Two-electron density-matrix bounds for singlet BeS, (8e, 8o)

The bond length is set to 1.75 Å. H is the Coulomb Hamiltonian of 8 electrons in the 8 natural orbitals of a ¹A₁ CASSCF/cc-pVDZ solution, with 6 inner orbitals (4 a₁, 1 b₁, 1 b₂) kept full. This finite model is defined by its integrals in double precision, and its lower bounds say nothing about the continuum.

Orbitals (C2v labels; main atomic weights; outer means beyond the valence shells):
1 (a₁): mainly s (σ); S 3s 82%, Be 2s 12%
2 (b₁), 3 (b₂): π; S 3p 86%, Be 2p 13%
4 (a₁): σ; S 3p 72%, Be 2s 15%
5 (b₁), 6 (b₂): π*; Be 2p 70%, S 3p 12%, non-valence 18%
7 (a₁): σ*; Be 2s 45%, S 3p 21%, non-valence 28%
8 (a₁): outer S dδ

The determinant Φ with occupations |22220000⟩ lies at −412.1243 hartree. E is H's lowest singlet eigenvalue, in millihartree (mEh) from there, and −E will be called the correlation energy. How closely does each positivity condition bound E, and what does it forbid?

Energy bounds are rounded outwards (lower ones down, upper ones up). The gaps and percentages that follow come from the printed numbers, and are rounded down where marked ≥.

⟨H⟩ is linear in the one- and two-electron density matrices (the moments), so its minimum under conditions that every state obeys is a lower bound, here certified in interval arithmetic. The minimizing moments are called the optimum. With annihilators a, occupations n = a†a and their total N, ⟨B†B⟩ ≥ 0 for any linear combination B of monomials aa (D), a†a† (Q) or a†a (G). For aaa (T1) or a†aa (T2), the three-electron terms cancel in ⟨B†B + BB†⟩ ≥ 0. The moments are spin-invariant, and obey the sum rules ⟨X(N − 8)⟩ = ⟨XS_z⟩ = 0 for X = 1 or a†a. So the 8 electrons form 10 singlet and 18 triplet pairs, as do the 8 holes. The 352 distinct moments fill blocks of these sizes.
operators | A₁ | A₂ | B₁ | B₂
D, Q, spin 0 | 16 | 4 | 8 | 8
D, Q, spin 1 | 8 | 4 | 8 | 8
G, spin 0 | 24 | 8 | 16 | 16
G, spin 1 | 24 | 8 | 16 | 16
T1, spin 1/2 | 52 | 32 | 42 | 42
T1, spin 3/2 | 12 | 16 | 14 | 14
T2, spin 1/2 | 160 | 96 | 128 | 128
T2, spin 3/2 | 64 | 48 | 56 | 56

H couples Φ by V = 125 mEh to a function with occupations |21121100⟩ that lies Δ = 857 above it, so those two alone reach about Δ/2 − √(V² + Δ²/4) = −18. Full CI (492 ¹A₁ functions) gives a state Ψ with the leading weights |22220000⟩ 0.935, |21121100⟩ 0.0097, |21211010⟩ 0.0085, |22110110⟩ 0.0085, |20222000⟩ 0.0074, |22020200⟩ 0.0074 and occupations 1.995, 1.957, 1.957, 1.956, 0.045, 0.045, 0.033, 0.012. Ψ proves E ≤ −84.315 and is numerically exact, so a lower bound's gap to that is its own slack. Among cheaper upper bounds, CISD (51 functions) gives −79.1, CISDT (159 functions) gives −80.3 and CISDTQ (333 functions) gives −84.160.

In the ladder, Pauli caps each spin orbital at one electron. An eigenvalue is the least value of a condition's mean square over B with coefficients of norm 1, and the last column has those below −10⁻⁵ of the next two conditions, at each optimum.
conditions | E ≥ | gap | gap over −E | seconds | eigenvalues
D | −3328 | 3243.685 | 3847% | 0.07 | Q −2.7, G −11
D+Pauli | −2035 | 1950.685 | 2314% | 0.06 | Q −1.0, G −5.1
DQ | −482 | 397.685 | 472% | 0.07 | G −1.2, T1 −0.27
DG | −114.2 | 29.885 | 35% | 0.1 | Q −0.040, T1 −0.038
DQG | −105.4 | 21.085 | 25% | 0.2 | T1 −0.013, T2 −0.019
DQG+T1 | −91.27 | 6.955 | 8.2% | 0.3 | T2 −0.0030
DQG+T2 | −84.901 | 0.586 | 0.70% | 1.8 | –
DQG+T1+T2 | −84.901 | 0.586 | 0.70% | 2.0 | –

D alone lets orbital 1 [mainly s (σ)] hold 3.69 electrons, and Pauli closes 40% of the D gap.

The D+Pauli optimum violates Q, for example on orbitals 1 [mainly s (σ)] and 4 [σ]. Take B₁ = a†₄↑a†₄↓ and B₂ = a†₁↑a†₁↓.
rounded mean of | Ψ | D+Pauli
B₁†B₁ = (1−n₄↑)(1−n₄↓) = 1 − n₄↑ − n₄↓ + n₄↑n₄↓ | 0.011 | 1.402
B₂†B₂ = (1−n₁↑)(1−n₁↓) = 1 − n₁↑ − n₁↓ + n₁↑n₁↓ | 0.001 | 1.382
B₁†B₂ = a₄↓a₄↑a†₁↑a†₁↓ = a†₁↑a†₁↓a₄↓a₄↑ | 0.003 | −2.381
In the last column the cross term's size exceeds the Cauchy–Schwarz limit √(1.402×1.382) = 1.392. For B = B₁ + B₂, ⟨B†B⟩ = 1.402 + 1.382 − 2×2.381 = −1.978, against 0.018 in Ψ. In all, Q closes 80% of the D+Pauli gap. Imposing this 2×2 block alone gives E ≥ −1945, or 5.8% of the gain from Q. All of Q on these 2 orbitals gives E ≥ −1829, or 13% of that gain.

The DQ optimum violates G, for example on orbitals 3 [π], 4 [σ], 6 [π*] and 7 [σ*]. Take B₁ = a†₆↑a₃↑, B₂ = a†₇↓a₄↓ and B₃ = a†₄↑a₇↑.
rounded mean of | Ψ | DQ
B₁†B₁ = n₃↑(1−n₆↑) = n₃↑ − n₃↑n₆↑ | 0.974 | 0.865
B₂†B₂ = n₄↓(1−n₇↓) = n₄↓ − n₄↓n₇↓ | 0.975 | 0.862
B₃†B₃ = (1−n₄↑)n₇↑ = n₇↑ − n₄↑n₇↑ | 0.014 | 0.122
B₁†B₂ = a†₃↑a₆↑a†₇↓a₄↓ = −a†₃↑a†₇↓a₆↑a₄↓ | −0.011 | 0.000
B₁†B₃ = a†₃↑a₆↑a†₄↑a₇↑ = a†₃↑a†₄↑a₇↑a₆↑ | 0.041 | 0.323
B₂†B₃ = a†₄↓a₇↓a†₄↑a₇↑ = a†₄↑a†₄↓a₇↓a₇↑ | −0.068 | −0.352
For B = B₁ − B₂ − 2B₃, the last column gives ⟨B†B⟩ = 0.865 + 0.862 + 4×0.122 − 2×0.000 − 4×0.323 − 4×0.352 = −0.485, against 1.591 in Ψ. In all, G closes 95% of the DQ gap. Imposing this 3×3 block alone gives E ≥ −471, or 2.9% of the gain from G. All of G on these 4 orbitals gives E ≥ −390, or 24% of that gain.

The DG optimum violates Q, for example on orbitals 1 [mainly s (σ)] and 7 [σ*]. Take B₁ = a†₇↑a†₇↓ and B₂ = a†₁↑a†₁↓.
rounded mean of | Ψ | DG
B₁†B₁ = (1−n₇↑)(1−n₇↓) = 1 − n₇↑ − n₇↓ + n₇↑n₇↓ | 0.9738 | 0.9710
B₂†B₂ = (1−n₁↑)(1−n₁↓) = 1 − n₁↑ − n₁↓ + n₁↑n₁↓ | 0.0009 | 0.0031
B₁†B₂ = a₇↓a₇↑a†₁↑a†₁↓ = a†₁↑a†₁↓a₇↓a₇↑ | −0.0195 | −0.0771
In the last column the cross term's size exceeds the Cauchy–Schwarz limit √(0.9710×0.0031) = 0.0549. For B = B₁ + 9B₂, ⟨B†B⟩ = 0.9710 + 81×0.0031 − 18×0.0771 = −0.1657, against 0.6957 in Ψ. In all, Q closes 29% of the DG gap. Imposing this 2×2 block alone gains next to nothing. All of Q on these 2 orbitals gains next to nothing.

The DQG optimum violates T1, for example on orbitals 2, 3 [π] and 8 [outer S dδ]. For B = a₈↑a₃↑a₂↑ (braces are anticommutators), {B†, B} = n₂↑n₃↑n₈↑ + (1−n₂↑)(1−n₃↑)(1−n₈↑) = 1 − n₂↑ − n₃↑ − n₈↑ + n₂↑n₃↑ + n₂↑n₈↑ + n₃↑n₈↑ has the mean 0.003 in Ψ, but −0.005 in that optimum. In all, T1 closes 67% of the DQG gap. Imposing this inequality alone gives E ≥ −104.6, or 5.7% of the gain from T1. All of T1 on these 3 orbitals gives E ≥ −104.6, or 5.7% of that gain.

The DQG optimum violates T2, for example on orbitals 3 [π], 5 [π*] and 8 [outer S dδ]. Take B₁ = a†₅↓a₈↑a₃↓ and B₂ = a†₅↑a₈↑a₃↑.
rounded mean of | Ψ | DQG
{B₁†, B₁} = n₃↓(1−n₅↓)n₈↑ + (1−n₃↓)n₅↓(1−n₈↑) = n₅↓ − n₃↓n₅↓ + n₃↓n₈↑ − n₅↓n₈↑ | 0.006 | −0.001
{B₂†, B₂} = n₃↑(1−n₅↑)n₈↑ + (1−n₃↑)n₅↑(1−n₈↑) | 0.005 | −0.001
{B₁†, B₂} = −[n₈↑ + (1−n₈↑)]a†₃↓a†₅↑a₅↓a₃↑ = −a†₃↓a†₅↑a₅↓a₃↑ | −0.001 | −0.005
The last column's −0.001 for B₁ is already impossible, and the cross term makes it worse. For B = B₁ + B₂, ⟨B†B + BB†⟩ = −0.001 − 0.001 − 2×0.005 = −0.012, against 0.009 in Ψ. In all, T2 closes 97% of the DQG gap. Imposing this 2×2 block alone gives E ≥ −105.2, or 1.0% of the gain from T2. All of T2 on these 3 orbitals gives E ≥ −105.1, or 1.5% of that gain.

The DQG+T1 optimum violates T2, for example on orbitals 4 [σ] and 8 [outer S dδ]. Take B₁ = n₈↑a₄↑, B₂ = n₈↓a₄↑ and B₃ = a†₈↓a₈↑a₄↓.
rounded mean of | Ψ | DQG+T1
{B₁†, B₁} = n₄↑n₈↑ + (1−n₄↑)n₈↑ = n₈↑ | 0.00602 | 0.00634
{B₂†, B₂} = n₄↑n₈↓ + (1−n₄↑)n₈↓ | 0.00602 | 0.00634
{B₃†, B₃} = n₄↓n₈↑(1−n₈↓) + (1−n₄↓)(1−n₈↑)n₈↓ | 0.00273 | 0.00100
{B₁†, B₂} = n₄↑n₈↑n₈↓ + (1−n₄↑)n₈↑n₈↓ = n₈↑n₈↓ | 0.00259 | 0.00418
{B₁†, B₃} = a†₈↓a₈↑a₄↓a†₄↑a†₈↑a₈↑ = −a†₄↑a†₈↓a₈↑a₄↓ | −0.00070 | −0.00116
{B₂†, B₃} = a†₄↑a†₈↓a₈↓a†₈↓a₈↑a₄↓ = a†₄↑a†₈↓a₈↑a₄↓ | 0.00070 | 0.00116
For B = B₁ − B₂ + 2B₃, the last column gives ⟨B†B + BB†⟩ = 0.00634 + 0.00634 + 4×0.00100 − 2×0.00418 − 4×0.00116 − 4×0.00116 = −0.00096, against 0.01218 in Ψ. In all, T2 closes 92% of the DQG+T1 gap. Imposing this 3×3 block alone gains next to nothing. All of T2 on these 2 orbitals gains next to nothing.

The optima's moments, here and above, are uncertified. In this selection, n with no arrow counts both spins, and S is an orbital's spin.
rounded mean of | Ψ | DQG+T1+T2 | DQG+T1 | DQG | DQ
n₁ | 1.995 | 1.995 | 1.994 | 1.987 | 1.957
n₂, n₃ | 1.957 | 1.956 | 1.948 | 1.946 | 1.730
n₄ | 1.956 | 1.955 | 1.954 | 1.948 | 1.728
n₅, n₆ | 0.045 | 0.046 | 0.054 | 0.056 | 0.270
n₇ | 0.033 | 0.033 | 0.036 | 0.039 | 0.248
n₈ | 0.012 | 0.012 | 0.013 | 0.023 | 0.067
a†₅↑a†₅↓a₂↓a₂↑ | −0.088 | −0.088 | −0.089 | −0.095 | −0.340
a†₇↑a†₇↓a₄↓a₄↑ | −0.068 | −0.069 | −0.072 | −0.079 | −0.352
a†₅↑a†₅↓a₄↓a₄↑ | −0.051 | −0.051 | −0.056 | −0.072 | −0.124
S₄·S₇ | −0.013 | −0.012 | −0.014 | −0.008 | −0.003
S₂·S₅ | −0.012 | −0.012 | −0.013 | −0.011 | −0.003

So −84.901 ≤ E ≤ −84.315. CISD provably holds at least 79.1/105.4 ≥ 75.0% of the correlation energy by DQG, and 79.1/84.901 ≥ 93.1% by DQG+T1+T2.